Bounds on the magnetization curve of the spin-1 Heisenberg antiferromagnet on the stacked triangular lattice, J = (1, 1/4)

Spins 1 sit on the infinite stacked triangular lattice (identical layers directly above each other). Its 3D cell has one site (A), and A(1,0,0) is A shifted by (1,0,0) cells. Each cell's four bonds form two symmetry classes:
class 1, J₁ = 1: A–A(1,0,0), A–A(0,1,0), A–A(1,−1,0) (in a layer, making sheets)
class 2, J₂ = 1/4: A–A(0,0,1) (between layers, making chains)
H = Σ J Sᵢ·Sⱼ − h Σ Sᶻᵢ counts each bond once, with ħ = 1. Bound the ground-state energy per site e at every h ≥ 0, and the field h* at which all spins become polarized.

Decimal bounds and ranges are rounded outwards (lower ends down, upper ends up). Gaps come from the rounded bounds.

Let c₁, c₂ be the mean of ⟨S·S⟩ over each class, and m that of ⟨Sᶻ⟩. Then e = 3c₁ + (1/4)c₂ − hm. A piece with total spin T has Tᶻ ≤ T, so any rising line under its levels, plotted against T, is an operator inequality in Tᶻ. Averaged over the piece's symmetry copies, it holds for these means in any state. S₁, S₂, … are a piece's spins as listed, and a sum of spins shares its letter with its quantum number.

The bond A–A(1,0,0) has levels −2, −1, 1 at T = 0, 1, 2, so c₁ ≥ max[−2, 2m − 2, 4m − 3].
The bond A–A(0,0,1) likewise gives c₂ ≥ max[−2, 2m − 2, 4m − 3].
(a) On the triangle {A, A(1,0,0), A(0,1,0)}, T = S₁+S₂+S₃ gives S₁·S₂ + S₁·S₃ + S₂·S₃ = (1/2)T(T+1) − 3. Its lowest level for each T is −3, −2, 0, 3 at T = 0, 1, 2, 3, and Tᶻ averages to 3m. So
  3c₁ ≥ max[−3, 3m − 3, 6m − 4, 9m − 6].
(b) On the 5-site piece {A, A(0,0,1), A(1,0,0), A(0,1,0), A(1,−1,0)}, K = S₄+S₅, L = S₃+K, M = S₂+L and T = S₁+M give 2S₁·M + S₃·K = T(T+1) − M(M+1) + (1/2)L(L+1) − (1/2)K(K+1) − 3. Its lowest level for each T is −7, −9, −9, −8, 0, 10 at T = 0, 1, 2, 3, 4, 5, and Tᶻ averages to 5m. So
  8c₁ + 2c₂ ≥ max[−9, 5m − 11, 40m − 32, 50m − 40].

Minimizing e under these, with c₁ ≤ 1, c₂ ≤ 1 and |m| ≤ 1, gives a broken line:
h | optimal c₁, c₂ | optimal m | e ≥
0 to 2 | −1, −1/2 | 0 | −25/8
2 to 7/2 | −3/4, −3/2 | 1/4 | −21/8 − (1/4)h
7/2 to 13/2 | −2/3, −4/3 | 1/3 | −7/3 − (1/3)h
13/2 to 7 | −1/3, −1 | 1/2 | −5/4 − (1/2)h
7 to 10 | 0, −1/3 | 2/3 | −1/12 − (2/3)h
above 10 | 1, 1 | 1 | 13/4 − h
As e is concave in h, and its slope is at least −1, only the corners need proof, each by a positive combination of the inequalities. For example:
  h = 0: e = 2c₁ + (1/4)(4c₁ + c₂) ≥ −2 − 9/8 = −25/8
  h = 13/2: e = (1/4)(c₂ − 2m) + 3(c₁ − 2m) ≥ −1/2 − 4 = −9/2
  h = 10: e = (1/4)(c₂ − 4m) + 3(c₁ − 3m) ≥ −3/4 − 6 = −27/4

Trial states give upper bounds. In the cone state the spins have an azimuth advancing by 120°, 240° and 180° per cell along the axes, and one polar angle θ. So e ≤ −(7/4) sin²θ + (13/4) cos²θ − h cos θ, which is least at cos θ = (1/10)h, up to 1.
State 1 has all spins up: c₁ = 1, c₂ = 1 and m = 1, so e ≤ 13/4 − h.

The pieces are added one at a time below. Gaps are relative to 1.750, the size of the trial energy at h = 0. The last column is what the inequalities allow once e is at most the trial energy, before that is rounded.
h | e ≥ from bonds | with (a) | with (b) | e ≤ | gap | m over its saturated value
0 | −6.500 | −3.500 | −3.125 | −1.750 (cone) | 79% | ≤ 0.43
2 | −6.500 | −3.500 | −3.125 | −1.950 (cone) | 67% | ≤ 0.56
4 | −6.500 | −3.667 | −3.667 | −2.550 (cone) | 64% | ≤ 0.70
6 | −6.500 | −4.334 | −4.334 | −3.550 (cone) | 45% | 0.10 to 0.80
8 | −7.250 | −5.417 | −5.417 | −4.950 (cone) | 27% | 0.32 to 0.90

Above h = 10 the lower bound equals the polarized state's energy, so h* ≤ 10. The cone is lower than that state up to h = 10. So h* = 10 exactly.